Exactly solvable pieces for the SU(4) Heisenberg model on the rhombohedral lattice, J = (1, 2/3)

SU(4) spins, each with four colours, sit on the infinite rhombohedral lattice (triangular layers in ABC stacking). Its 3D cell has one site (A), and A(1,−1,0) is A shifted by (1,−1,0) cells. Each cell's six bonds form two symmetry classes:
class 1, J₁ = 1: A–A(1,−1,0), A–A(1,0,1), A–A(0,1,1) (in a layer, making sheets)
class 2, J₂ = 2/3: A–A(1,0,0), A–A(0,1,0), A–A(0,0,1) (between layers, making a connected net)
H = Σ J Pᵢⱼ counts each bond once, and Pᵢⱼ swaps two sites' colours. Bound the ground-state energy per site, e.

Decimal bounds are rounded outwards (lower ones down, upper ones up). Gaps and percentages come from the printed numbers.

Let pₖ be the mean of ⟨P⟩ over class k. The classes have 3 and 3 bonds per site, so e = 3p₁ + 2p₂. An operator inequality on a small piece, averaged over its symmetry copies, constrains p₁ and p₂ in any state. Minimizing e under such constraints gives a lower bound. A piece's sites are numbered as listed. The sum C of all swaps within a set equals Σ (column − row) over the boxes of its Young diagram, which has at most four rows, and subsets' diagrams combine by the Littlewood–Richardson rule. Diagrams are given by row lengths, in the order of the C terms.

Single bonds allow −1 ≤ p₁, p₂ ≤ 1, so e ≥ −5, with the optimum p = (−1, −1).

Stars.
(a) On the six-arm star {A, A(1,−1,0), A(−1,1,0), A(1,0,1), A(−1,0,−1), A(0,1,1), A(0,−1,−1)}, P₁₂+P₁₃+P₁₄+P₁₅+P₁₆+P₁₇ = C(1…7) − C(2…7) has minimum −3, at [2³,1] [2³] (C = −6, −3), [3,2,1,1] [3,2,1] (C = −3, 0) and [4,1³] [4,1,1] (C = 0, 3), and next −2. Its six bonds of class 1 give 6p₁ ≥ −3, which the last optimum's −6 violates.
(b) On the twelve-arm star {A, A(1,0,0), A(−1,0,0), A(0,1,0), A(0,−1,0), A(0,0,1), A(0,0,−1), A(1,−1,0), A(−1,1,0), A(1,0,1), A(−1,0,−1), A(0,1,1), A(0,−1,−1)}, P₁₂+P₁₃+P₁₄+P₁₅+P₁₆+P₁₇+P₁₈+P₁₉+P₁,₁₀+P₁,₁₁+P₁,₁₂+P₁,₁₃ = C(1…13) − C(2…13) has minimum −3, at [4³,1] [4³] (C = 3, 6), [5,4,3,1] [5,4,3] (C = 6, 9), [5,5,2,1] [5,5,2] (C = 9, 12) and others, and next −2. Its six class-1 and six class-2 bonds give 6p₁ + 6p₂ ≥ −3, which the last optimum's −12 violates.
By (a) and (b), e = (1/6)(6p₁) + (1/3)(6p₁ + 6p₂) ≥ −1/2 − 1 = −3/2, now at p = (−1/2, 0).

Simplices gain nothing, as p = (−1/2, 0) still satisfies all 3 inequalities kept for these pieces, which aren't listed here.

Complete multipartite pieces.
(c) On the complete bipartite graph of 2 + 3 sites {A, A(1,−1,0), A(1,0,0), A(1,0,1), A(0,−1,−1)}, P₁₃+P₁₄+P₁₅+P₂₃+P₂₄+P₂₅ = C(1…5) − C(3…5) − C(1,2) has minimum −4, at [2,1³] [2,1] [1,1] (C = −5, 0, −1), and next −3, for example at [2,1³] [1³] [2] (C = −5, −3, 1). Its bonds 1–4, 1–5, 2–4, 2–5 (class 1) and 1–3, 2–3 (class 2) give 4p₁ + 2p₂ ≥ −4, which the last optimum's −2 satisfies.
They gain nothing, as p = (−1/2, 0) still satisfies all 5 inequalities kept for these pieces. The others aren't listed here.

Pieces with weighted inner bonds gain nothing, as p = (−1/2, 0) still satisfies all 67 inequalities kept for these pieces, which aren't listed here.

Trial states give upper bounds.
A group of n sites, antisymmetrized in n colours, has P = −1 inside. Between groups of n and m sites with s colours in common, ⟨P⟩ = s/(nm).
Colour {A} with 1 and {A(−1,0,0), A(0,−1,0), A(0,0,1)} with 2,3,4, and repeat by (1,1,1), (1,−1,1) and (1,−1,−1). Then p₁ = (3 × (−1) + 6 × 0 + 3 × 1/3)/12 = −1/6 and p₂ = (6 × 0 + 6 × 1/3)/12 = 1/6, so e ≤ −1/6 < −0.1666.
Colour {A, A(0,0,1), A(1,0,1), A(0,1,1)} with 1,2,3,4, and repeat by (1,1,1), (1,−1,1) and (1,−1,−1). Then p₁ = (3 × (−1) + 9 × 1/4)/12 = −1/16 and p₂ = (3 × (−1) + 9 × 1/4)/12 = −1/16, so e ≤ −5/16 = −0.3125.
Random colours have e = 5/4, and the second state gains 25/16 on that.

Each row keeps the pieces above it, except in the last column. Gaps run from the exact fractions above to the −5/16 of the second state, relative to that gain.
pieces added | inequalities kept for these pieces (the strongest for each left side) | e ≥ | gap | e ≥ from these and single bonds
single bonds | 4 | −5.0000 | 300% | −5.0000
stars | 7 | −1.5000 | 76% | −1.5000
simplices | 3 | −1.5000 | 76% | −5.0000
complete multipartite pieces | 5 | −1.5000 | 76% | −3.0000
pieces with weighted inner bonds | 67 | −1.5000 | 76% | −3.0000
The last column also rests on:
  4p₁ + 4p₂ ≥ −4, from equal weights on the complete bipartite graph of 2 + 4 sites {A, A(1,0,0), A(0,1,0), A(0,0,−1), A(1,−1,0), A(1,0,1)}
  10p₁ + 10p₂ ≥ −10, from weights 3 (3–5, 3–6, 4–5, 4–6) and 1 (1–3, 1–4, 1–5, 1–6, 2–3, 2–4, 2–5, 2–6) on the octahedron {A, A(1,1,1), A(1,0,0), A(0,1,1), A(0,1,0), A(1,0,1)}
  for complete multipartite pieces, e = (1/2)(4p₁ + 2p₂) + (1/4)(4p₁ + 4p₂) ≥ −2 − 1 = −3
  for pieces with weighted inner bonds, e = p₁ + (1/5)(10p₁ + 10p₂) ≥ −1 − 2 = −3
Of the inequalities kept in all rows together, 77 aren't printed above, as no bound in the table needs them.

So −1.5000 ≤ e ≤ −0.3125. The second state leaves slack 21/8 in (a) and 9/4 in (b). Multiplied by 1/6 and 1/3, that is 37% and 63% of the gap of 19/16. With e ≤ −5/16, single bonds and the lettered inequalities force −0.500 ≤ p₁ ≤ 0.563; p₂ ≤ 0.594.

Varying J₂ alone also uses:
  6p₂ ≥ −3, from equal weights on the six-arm star {A, A(1,0,0), A(−1,0,0), A(0,1,0), A(0,−1,0), A(0,0,1), A(0,0,−1)}
The bound is then a broken line:
J₂ | optimal p | e ≥
0 to 1 | (−1/2, 0) | −3/2
1 to 2 | (0, −1/2) | −(3/2)J₂